Both bounds from the moments of r₁₂: masses 1 and 1 with the repulsion e^(−r/2)/(2r)

In the 3D continuum, two particles around a fixed centre have, in scaled units,
H = p₁²/2 + p₂²/2 − 1/r₁ − 1/r₂ + V, with V = e^(−r₁₂/2)/(2r₁₂).
Bound the lowest energy E.

Final and intermediate bounds are rounded outwards (lower ones down, upper ones up), with their terms rounded in the safe direction and Δ down. Gaps come from the printed bounds.

1. The bare state. Without V the ground state is φ = exp(−r₁ − r₂), at −1, and the next level is 3/8 higher. That alone gives E ≥ −1. Convolving the two clouds gives u = r₁₂ the density (u²/2 + u³ + 2u⁴/3)e^(−2u), so
⟨u⟩ = 35/16, ⟨u²⟩ = 6, ⟨u³⟩ = 315/16, ⟨u⁴⟩ = 75;
⟨ue^(u/2)⟩ = 7856/729, ⟨u²e^(u/2)⟩ = 29312/729, ⟨u³e^(u/2)⟩ = 390400/2187, ⟨u⁴e^(u/2)⟩ ≈ 916.933, ⟨u⁵e^(u/2)⟩ ≈ 5342.41;
⟨e^(−u/2)/u⟩ = 0.3104, ⟨e^(−u/2)⟩ = 0.38144, ⟨ue^(−u/2)⟩ = 0.65024, ⟨u²e^(−u/2)⟩ = 1.400832, ⟨u³e^(−u/2)⟩ = 3.6274176.

2. Lower bounds. For any f(u), write ⟨f⟩φ as fφ plus a part orthogonal to φ. A state's overlap with the first is limited by its ⟨V⟩, and with the second by its excitation energy, through Cauchy–Schwarz. So E ≥ −1 + Δ whenever 0 < Δ < 3/8 and ⟨f⟩²/Δ ≥ ⟨f²/V⟩ + Var f/(3/8 − Δ).
f = 1 is Bazley's choice: ⟨1/V⟩ ≤ 21.553 allows Δ = 0.0463, so E ≥ −0.9537.
f = 1 − 0.18u: f² = 1 − 0.36u + 0.0324u², ⟨f⟩ ≥ 0.60625, ⟨f²/V⟩ ≤ 4.1701 and Var f ≤ 0.03937. As 0.60625²/0.0853 ≥ 4.1701 + 0.03937/(3/8 − 0.0853), E ≥ −0.9147.
f = 1 − 0.34u + 0.028u²: f² = 1 − 0.68u + 0.1716u² − 0.01904u³ + 0.000784u⁴, ⟨f⟩ ≥ 0.42425, ⟨f²/V⟩ ≤ 1.5938 and Var f ≤ 0.04607. As 0.42425²/0.1021 ≥ 1.5938 + 0.04607/(3/8 − 0.1021), E ≥ −0.8979.

3. Upper bounds. The trial state g(u)φ lies ⟨g′² + Vg²⟩/⟨g²⟩ above −1.
g = 1: E ≤ −1 + 0.1552 = −0.8448.
g = 1 + 0.2u: g² = 1 + 0.4u + 0.04u² and g′² = 0.04, so E ≤ −1 + (0.04 + 0.24450)/2.115 = −3661/4230 ≤ −0.8654.
A quadratic term would gain less than 0.0003 (uncertified).

Result: −0.8979 ≤ E ≤ −0.8654. Relative to the trial energy's rise above step 1, 0.1346, the gaps are 65.6% (constant f), 36.6% (linear f) and 24.1% (quadratic f).

Second case. Two particles around a fixed centre have, in scaled units,
H = p₁²/2 + p₂²/2 − 1/r₁ − 1/r₂ + V, with V = e^(−r₁₂/2)/(3r₁₂).

1. The bare state. Without V the ground state is φ = exp(−r₁ − r₂), at −1, and the next level is 3/8 higher. That alone gives E ≥ −1. Convolving the two clouds gives u = r₁₂ the density (u²/2 + u³ + 2u⁴/3)e^(−2u), so
⟨u⟩ = 35/16, ⟨u²⟩ = 6, ⟨u³⟩ = 315/16, ⟨u⁴⟩ = 75;
⟨ue^(u/2)⟩ = 7856/729, ⟨u²e^(u/2)⟩ = 29312/729, ⟨u³e^(u/2)⟩ = 390400/2187, ⟨u⁴e^(u/2)⟩ ≈ 916.9334, ⟨u⁵e^(u/2)⟩ ≈ 5342.405;
⟨e^(−u/2)/u⟩ = 0.3104, ⟨e^(−u/2)⟩ = 0.38144, ⟨ue^(−u/2)⟩ = 0.65024, ⟨u²e^(−u/2)⟩ = 1.400832, ⟨u³e^(−u/2)⟩ = 3.6274176.

2. Lower bounds. Now E ≥ −1 + Δ whenever 0 < Δ < 3/8 and ⟨f⟩²/Δ ≥ ⟨f²/V⟩ + Var f/(3/8 − Δ).
f = 1 is Bazley's choice: ⟨1/V⟩ ≤ 32.330 allows Δ = 0.03093, so E ≥ −0.96907.
f = 1 − 0.18u: f² = 1 − 0.36u + 0.0324u², ⟨f⟩ ≥ 0.60625, ⟨f²/V⟩ ≤ 6.2552 and Var f ≤ 0.03937. As 0.60625²/0.05761 ≥ 6.2552 + 0.03937/(3/8 − 0.05761), E ≥ −0.94239.
f = 1 − 0.34u + 0.027u²: f² = 1 − 0.68u + 0.1696u² − 0.01836u³ + 0.000729u⁴, ⟨f⟩ ≥ 0.41825, ⟨f²/V⟩ ≤ 2.3086 and Var f ≤ 0.04838. As 0.41825²/0.07088 ≥ 2.3086 + 0.04838/(3/8 − 0.07088), E ≥ −0.92912.

3. Upper bounds. The trial state g(u)φ lies ⟨g′² + Vg²⟩/⟨g²⟩ above −1.
g = 1: E ≤ −1 + 0.10347 = −0.89653.
g = 1 + 0.12u: g² = 1 + 0.24u + 0.0144u² and g′² = 0.0144, so E ≤ −1 + (0.0144 + 0.13711)/1.6114 ≤ −0.90597.
A quadratic term would gain less than 0.0002 (uncertified).

Result: −0.92912 ≤ E ≤ −0.90597. Relative to the trial energy's rise above step 1, 0.09403, the gaps are 67.1% (constant f), 38.7% (linear f) and 24.6% (quadratic f).

Third case. Two particles around a fixed centre have, in scaled units,
H = p₁²/2 + p₂²/2 − 1/r₁ − 1/r₂ + V, with V = e^(−r₁₂/2)/(4r₁₂).

1. The bare state. Without V the ground state is φ = exp(−r₁ − r₂), at −1, and the next level is 3/8 higher. That alone gives E ≥ −1. Convolving the two clouds gives u = r₁₂ the density (u²/2 + u³ + 2u⁴/3)e^(−2u), so
⟨u⟩ = 35/16, ⟨u²⟩ = 6, ⟨u³⟩ = 315/16, ⟨u⁴⟩ = 75;
⟨ue^(u/2)⟩ = 7856/729, ⟨u²e^(u/2)⟩ = 29312/729, ⟨u³e^(u/2)⟩ = 390400/2187, ⟨u⁴e^(u/2)⟩ ≈ 916.933, ⟨u⁵e^(u/2)⟩ ≈ 5342.41;
⟨e^(−u/2)/u⟩ = 0.3104, ⟨e^(−u/2)⟩ = 0.38144, ⟨ue^(−u/2)⟩ = 0.65024, ⟨u²e^(−u/2)⟩ = 1.400832, ⟨u³e^(−u/2)⟩ = 3.6274176.

2. Lower bounds. Now E ≥ −1 + Δ whenever 0 < Δ < 3/8 and ⟨f⟩²/Δ ≥ ⟨f²/V⟩ + Var f/(3/8 − Δ).
f = 1 is Bazley's choice: ⟨1/V⟩ ≤ 43.106 allows Δ = 0.02319, so E ≥ −0.97681.
f = 1 − 0.18u: f² = 1 − 0.36u + 0.0324u², ⟨f⟩ ≥ 0.60625, ⟨f²/V⟩ ≤ 8.3402 and Var f ≤ 0.03937. As 0.60625²/0.04344 ≥ 8.3402 + 0.03937/(3/8 − 0.04344), E ≥ −0.95656.
f = 1 − 0.35u + 0.029u²: f² = 1 − 0.7u + 0.1805u² − 0.0203u³ + 0.000841u⁴, ⟨f⟩ ≥ 0.40837, ⟨f²/V⟩ ≤ 2.9225 and Var f ≤ 0.04840. As 0.40837²/0.05426 ≥ 2.9225 + 0.04840/(3/8 − 0.05426), E ≥ −0.94574.

3. Upper bounds. The trial state g(u)φ lies ⟨g′² + Vg²⟩/⟨g²⟩ above −1.
g = 1: E ≤ −1 + 0.0776 = −0.9224.
g = 1 + 0.09u: g² = 1 + 0.18u + 0.0081u² and g′² = 0.0081, so E ≤ −1 + (0.0081 + 0.096082)/1.4423 ≤ −0.92776.
A quadratic term would gain less than 0.0002 (uncertified).

Result: −0.94574 ≤ E ≤ −0.92776. Relative to the trial energy's rise above step 1, 0.07224, the gaps are 67.9% (constant f), 39.9% (linear f) and 24.9% (quadratic f).